Order of two Bloch levels at U in an orthorhombic lattice with space group Pnnn

A particle in the infinite continuum has H = −∇² + V, with

V = −1.5 C₁ − 4 C₂ + 2 C₃
C₁ = sin y sin z
C₂ = cos x cos y cos z
C₃ = sin x sin 3z

The coordinates are the phases bᵢ·r of the cell's reciprocal basis, so ∇² = ∂x² + 1.5∂y² + 0.5∂z², with energies in units of ħ²b₁²/2m. Reciprocal vectors G = (h, j, l) have integer entries, and |G|² = h² + 1.5j² + 0.5l².

At Bloch vector k = (1/2, 0, 1/2), sector A is odd under (x, y, z) → (−x + π, y, −z + π) and (x + π, −y, z + π). Sector B is even under (−x + π, −y + π, z) and (−x + π, y, −z + π). Bound their lowest levels, E_A and E_B, and Δ = E_B − E_A.

Bounds and percentage ranges are rounded outwards (lower limits down, upper ones up), and each term in a sum's upper bound is rounded up. Percentages, and bounds on Δ for this V, come from the printed numbers.

Term by term V ≥ −(1.5×1 + 4×1 + 2×1) = −7.5, and subdividing the cell proves V ≥ v = −4.19.

Sector A has symmetrized waves of kinetic energy 0.375, 1.375, 1.875, …, of which eleven are needed.

function | kinetic energy t | mean square
f₁ = cos(x/2 + z/2) | 0.375 | 1/2
f₂ = cos(x/2 + z/2) cos y | 1.875 | 1/4
f₃ = sin(x/2 − z/2) sin y | 1.875 | 1/4
f₄ = sin(x/2 + 3z/2) sin y | 2.875 | 1/4
f₅ = cos(x/2 − 3z/2) cos y | 2.875 | 1/4
f₆ = cos(x/2 + 5z/2) | 3.375 | 1/2
f₇ = cos(3x/2 − z/2) cos y | 3.875 | 1/4
f₈ = cos(3x/2 + 3z/2) cos y | 4.875 | 1/4
f₉ = cos(3x/2 − 5z/2) | 5.375 | 1/2
f₁₀ = cos(x/2 − 7z/2) | 6.375 | 1/2
f₁₁ = cos(3x/2 + 7z/2) | 8.375 | 1/2

C₁f₁ = −(1/2) f₃ + (1/2) f₄
C₂f₁ = (1/4) f₂ + (1/4) f₅ + (1/4) f₇ + (1/4) f₈
C₃f₁ = −(1/4) f₆ + (1/4) f₉ + (1/4) f₁₀ − (1/4) f₁₁
Vf₁ = −f₂ + 0.75 f₃ − 0.75 f₄ − f₅ − 0.5 f₆ − f₇ − f₈ + 0.5 f₉ + 0.5 f₁₀ − 0.5 f₁₁

So f₁ has energy θ = 0.375, and squared couplings (after normalization) w₂ = 1²/2 = 0.5, w₃ = 0.75²/2 = 0.28125, w₄ = 0.75²/2 = 0.28125, w₅ = 1²/2 = 0.5, w₆ = 0.5² = 0.25, w₇ = 1²/2 = 0.5, w₈ = 1²/2 = 0.5, w₉ = 0.5² = 0.25, w₁₀ = 0.5² = 0.25 and w₁₁ = 0.5² = 0.25. Orthogonal to f₁, H ≥ t + v ≥ 1.375 − 4.19 = −2.815. By the Schur complement, any E below −2.815 with Σ w/(t + v − E) ≤ θ − E is a lower bound. At E = −2.82 the sum is 0.78125/0.505 + 0.78125/1.505 + 0.25/2.005 + 0.5/2.505 + 0.5/3.505 + 0.25/4.005 + 0.25/5.005 + 0.25/7.005 ≤ 1.548 + 0.520 + 0.125 + 0.200 + 0.143 + 0.063 + 0.050 + 0.036 = 2.685, and θ − E = 3.195, so E_A ≥ −2.82. Temple's inequality gives nothing from f₁, since −2.815, the bound on the sector's second level, doesn't exceed θ. V averages 0 in f₂, so f₁ + u f₂ has energy (0.375 − u + 0.9375 u²)/(1 + 0.5 u²), and u = 0.56 gives E_A ≤ 0.10.

Sector B starts at t = 0.375, 1.375, 1.875, …, of which eleven are needed.

function | t | mean square
g₁ = sin(x/2 + z/2) + cos(x/2 − z/2) | 0.375 | 1
g₂ = sin(x/2 + z/2) sin y + cos(x/2 − z/2) sin y | 1.875 | 1/2
g₃ = sin(x/2 + z/2) cos y − cos(x/2 − z/2) cos y | 1.875 | 1/2
g₄ = cos(x/2 + 3z/2) cos y − sin(x/2 − 3z/2) cos y | 2.875 | 1/2
g₅ = cos(x/2 + 3z/2) sin y + sin(x/2 − 3z/2) sin y | 2.875 | 1/2
g₆ = sin(x/2 + 5z/2) + cos(x/2 − 5z/2) | 3.375 | 1
g₇ = cos(3x/2 + z/2) cos y + sin(3x/2 − z/2) cos y | 3.875 | 1/2
g₈ = sin(3x/2 + 3z/2) cos y + cos(3x/2 − 3z/2) cos y | 4.875 | 1/2
g₉ = cos(3x/2 + 5z/2) − sin(3x/2 − 5z/2) | 5.375 | 1
g₁₀ = cos(x/2 + 7z/2) + sin(x/2 − 7z/2) | 6.375 | 1
g₁₁ = sin(3x/2 + 7z/2) − cos(3x/2 − 7z/2) | 8.375 | 1

C₁g₁ = (1/2) g₂ − (1/2) g₅
C₂g₁ = −(1/4) g₃ + (1/4) g₄ + (1/4) g₇ + (1/4) g₈
C₃g₁ = (1/4) g₆ − (1/4) g₉ − (1/4) g₁₀ − (1/4) g₁₁
Vg₁ = −0.75 g₂ + g₃ − g₄ + 0.75 g₅ + 0.5 g₆ − g₇ − g₈ − 0.5 g₉ − 0.5 g₁₀ − 0.5 g₁₁

Here θ = 0.375, and w₂ = 0.75²/2 = 0.28125, w₃ = 1²/2 = 0.5, w₄ = 1²/2 = 0.5, w₅ = 0.75²/2 = 0.28125, w₆ = 0.5² = 0.25, w₇ = 1²/2 = 0.5, w₈ = 1²/2 = 0.5, w₉ = 0.5² = 0.25, w₁₀ = 0.5² = 0.25 and w₁₁ = 0.5² = 0.25. E must stay below 1.375 − 4.19 = −2.815. At E = −2.82 the sum is 0.78125/0.505 + 0.78125/1.505 + 0.25/2.005 + 0.5/2.505 + 0.5/3.505 + 0.25/4.005 + 0.25/5.005 + 0.25/7.005 ≤ 1.548 + 0.520 + 0.125 + 0.200 + 0.143 + 0.063 + 0.050 + 0.036 = 2.685, and θ − E = 3.195, so E_B ≥ −2.82. Temple fails, as −2.815 ≤ θ. V averages 0 in g₃, so g₁ + u g₃ has energy (0.375 + u + 0.9375 u²)/(1 + 0.5 u²), and u = −0.56 gives E_B ≤ 0.10.

So far −2.92 ≤ Δ ≤ 2.92, which leaves the order open. Now let P project on a sector's n functions of least kinetic energy, listed above or not. Ritz's upper bound ignores the rest. Schur's lower bound keeps the couplings to them, but lowers V to −4.19 among them. Aronszajn's lowers W = V + 4.19 ≥ 0 to WP(PWP)⁻¹PW, and also bounds the second level, which Temple's inequality needs.

sector | n | Ritz (upper) | Schur | Aronszajn | Temple | (upper − best lower)/splitting | time
A | 1 | 0.38 | −2.82 | −2.82 | no bound | 5.7×10⁴% | 4 ms
A | 4 | −0.04 | −2.11 | −1.86 | no bound | 3.2×10⁴% | 4 ms
A | 9 | −0.35 | −1.43 | −1.19 | no bound | 1.5×10⁴% | 5 ms
A | 20 | −0.64 | −0.82 | −0.79 | −1.65 | 2657% | 7 ms
A | 44 | −0.729 | −0.746 | −0.745 | −0.899 | 283% | 13 ms
A | 99 | −0.74066 | −0.74147 | −0.74144 | −0.75479 | 14% | 34 ms
A | 222 | −0.7413182 | −0.7413262 | −0.7413260 | −0.7415667 | 0.14% | 0.1 s
B | 1 | 0.38 | −2.82 | −2.82 | no bound | 5.7×10⁴% | 4 ms
B | 4 | −0.05 | −2.08 | −1.86 | no bound | 3.2×10⁴% | 5 ms
B | 9 | −0.38 | −1.39 | −1.18 | no bound | 1.4×10⁴% | 6 ms
B | 20 | −0.62 | −0.83 | −0.80 | −2.55 | 3188% | 8 ms
B | 44 | −0.720 | −0.742 | −0.740 | −1.032 | 354% | 14 ms
B | 99 | −0.73486 | −0.73585 | −0.73581 | −0.76099 | 17% | 33 ms
B | 222 | −0.7356715 | −0.7356801 | −0.7356800 | −0.7360725 | 0.15% | 0.2 s

Hence 0.0056382 ≤ Δ ≤ 0.0056545, and A is lower. The table's percentages take the splitting as 0.00564635. Among all the levels at this k (uncertified), E_A is shared by bands 1 and 2 and E_B is shared by bands 3 and 4.

First-order perturbation theory gives Δ = 0, missing the splitting. Second order gives 0.375 − 0.78125/1.5 − 0.78125/2.5 − 0.25/3 − 0.5/3.5 − 0.5/4.5 − 0.25/5 − 0.25/6 − 0.25/8 ≈ −0.91855 for A, which is provably too low, by 3134% to 3144% of |Δ|. For B it gives 0.375 − 0.78125/1.5 − 0.78125/2.5 − 0.25/3 − 0.5/3.5 − 0.5/4.5 − 0.25/5 − 0.25/6 − 0.25/8 ≈ −0.91855, which is provably too low, by 3234% to 3244% of |Δ|.

With λV in place of V, second order predicts Δ ≈ 0 at every λ.

λ | certified Δ
−1 | [−0.00565, −0.00564]
0.25 | [0.000251, 0.000252]
0.5 | [0.00177, 0.00178]
1 | [0.00563, 0.00566]
2 | [0.00207, 0.00230]
4 | [−0.0038, 0.0040]